Ground-state bootstrap of two coupled Kerr oscillators and one linear mode with two-photon driving

Bosonic modes a, b and c have, with no cut-off on the number of quanta,
  H = a†²a² − a†a + 2b†²b² − b†b − 0.25(b†² + b²) + 2c†c + 2(a†b† + ab) − 2(a†c + c†a).
Bound its lowest eigenvalue E₀ on both sides.

Bounds, including derived ones, are rounded outwards (lower ones down, upper ones up). Widths and growth factors come from the printed numbers.

Means are taken in a ground state, averaged over (a, b, c) → (−a, −b, −c) and complex conjugation, so they are real. The equations of motion are
  [a, H] = 2a†a² − a + 2b† − 2c
  [b, H] = 4b†b² + 2a† − 0.5b† − b
  [c, H] = −2a + 2c
Stationarity, ⟨[O, H]⟩ = 0, gives
  O = a²: 4⟨a†a³⟩ + 4⟨b†a⟩ − 4⟨ac⟩ = 0
  O = a†b: −2⟨a†b†a²⟩ + 4⟨b†²ab⟩ + 2⟨a²⟩ − 0.5⟨ab⟩ − 2⟨b²⟩ + 2⟨c†b⟩ = 0
  O = ab: 2⟨a†a²b⟩ + 4⟨b†ab²⟩ + 2⟨a†a⟩ − 2⟨ab⟩ − 0.5⟨b†a⟩ + 2⟨b†b⟩ − 2⟨bc⟩ + 2 = 0
  O = b²: 8⟨b†b³⟩ + 4⟨b†a⟩ + 2⟨b²⟩ − ⟨b†b⟩ − 0.5 = 0
  O = c²: −4⟨ac⟩ + 4⟨c²⟩ = 0
No operator lowers the ground energy, so ⟨O†[H, O]⟩ ≥ 0:
  O = a: −2⟨a†²a²⟩ + ⟨a†a⟩ − 2⟨ab⟩ + 2⟨c†a⟩ ≥ 0
  O = a†: 2⟨a†²a²⟩ + 3⟨a†a⟩ + 2⟨ab⟩ − 2⟨c†a⟩ − 1 ≥ 0
  O = b: −4⟨b†²b²⟩ − 2⟨ab⟩ + 0.5⟨b²⟩ + ⟨b†b⟩ ≥ 0
  O = b†: 4⟨b†²b²⟩ + 2⟨ab⟩ − 0.5⟨b²⟩ + 7⟨b†b⟩ − 1 ≥ 0
  O = a†a: −2⟨ab⟩ + 2⟨c†a⟩ ≥ 0
  O = a†b: 2⟨a†²b†a²b⟩ − 4⟨a†b†²ab²⟩ − 2⟨a†a²b⟩ + 0.5⟨a†ab²⟩ + 4⟨a†b†ab⟩ + 2⟨b†ab²⟩ − 2⟨b†c†ab⟩ − 4⟨b†²b²⟩ − 4⟨ab⟩ + 0.5⟨b²⟩ ≥ 0

For a short certificate, H equals −12.8 + Σ v†Gv, where the positive pivots of G's Gaussian elimination show that it is a sum of squares:
  v = (ab, b†b, a†a, 1), G = [0.908, 0, 0, 1.87; 0, 2, −0.454, −1.8495; 0, −0.454, 1, −2.0454; 1.87, −1.8495, −2.0454, 12.6202], pivots ≈ 0.91, 2.0, 0.90, 0.28
    v†Gv = a†²a² + 2b†²b² − 3.0908a†a + 1.87(a†b† + ab) − 1.699b†b + 12.6202
  v = (c, b, a, b†, a†), G = [2, 0, −2, 0, 0; 0, 0.57, 0.063, −0.25, 0.142; −2, 0.063, 2.04, −0.012, 0; 0, −0.25, −0.012, 0.129, −0.063; 0, 0.142, 0, −0.063, 0.0508], pivots ≈ 2.0, 0.57, 0.033, 0.012, 0.0042
    v†Gv = 2.0908a†a + 0.13(a†b† + ab) − 2(a†c + c†a) − 0.25(b†² + b²) + 0.699b†b + 2c†c + 0.1798
So E₀ ≥ −12.8.

By themselves, squares O†O with O above weight 2 add nothing, since their leading terms can't cancel. They count in the rows that impose both ⟨O†O⟩ ≥ 0 and ⟨O†[H, O]⟩ ≥ 0. The weights are 1 for a and b and 2 for c. The table has the least and greatest ⟨H⟩ that the constraints allow, for all O up to a weight, from exactly checked semidefinite duals. The width between them is relative to 2.12, the best upper bound's gain over the best coherent state, whose energy is about −7.213.

constraints | free moments | lower | upper | width | seconds
squares only | 31 | −10.24 | none | — | 0.04
both, weight 2 | 44 | −10.24 | −3.41 | 3.2 | 0.09
both, weight 3 | 143 | −9.47 | −7.14 | 1.1 | 3
both, weight 4 | 353 | −9.3419 | −9.15 | 0.091 | 53

A trial state with 18 oscillator states a mode gives E₀ ≤ −9.3361. With constraints left out at weight 3, each bound's distance from the opposite end of the best interval, [−9.3419, −9.3361], grows by the factor in brackets:

restriction | lower | upper
O above weight 2 only annihilates | −10.24 (×6.8) | −3.41 (×2.7)
O above weight 2 has at most one creation operator | −9.55 (×1.6) | −4.51 (×2.2)
no O above weight 2 mixes modes | −10.08 (×5.6) | −4.37 (×2.3)
⟨O†[H, O]⟩ ≥ 0 only to weight 2, stationarity kept | −9.61 (×2.0) | −5.49 (×1.7)
⟨O†O⟩ only to weight 2 | −10.23 (×6.7) | −6.12 (×1.5)

With ⟨H⟩ at most the trial state's energy, the constraints bound other means, beside uncertified values.

mean of | certified at weight 3 | an optimum with squares only
a†a | [2.34, 2.66] | 2.60
b†b | [1.24, 1.37] | 1.33
c†c | [1.62, 2.59] | 2.60
a†²a² | [4.0, 5.5] | 4.67
a†² + a² | [−0.2, 3.3] | 1.08
a†b + b†a | [−2.6, −0.07] | −1.03
a†b† + ab | [−3.76, −3.51] | −3.81
a†b†ab | [3.41, 3.80] | 3.95

The best coherent state, rounded to a = −1.5, b = 1 and c = −1.5, gives E₀ ≤ −7.187. The ratio ⟨a†²a²⟩/⟨a†a⟩² is in [0.56, 1.01], which doesn't decide between bunching and antibunching.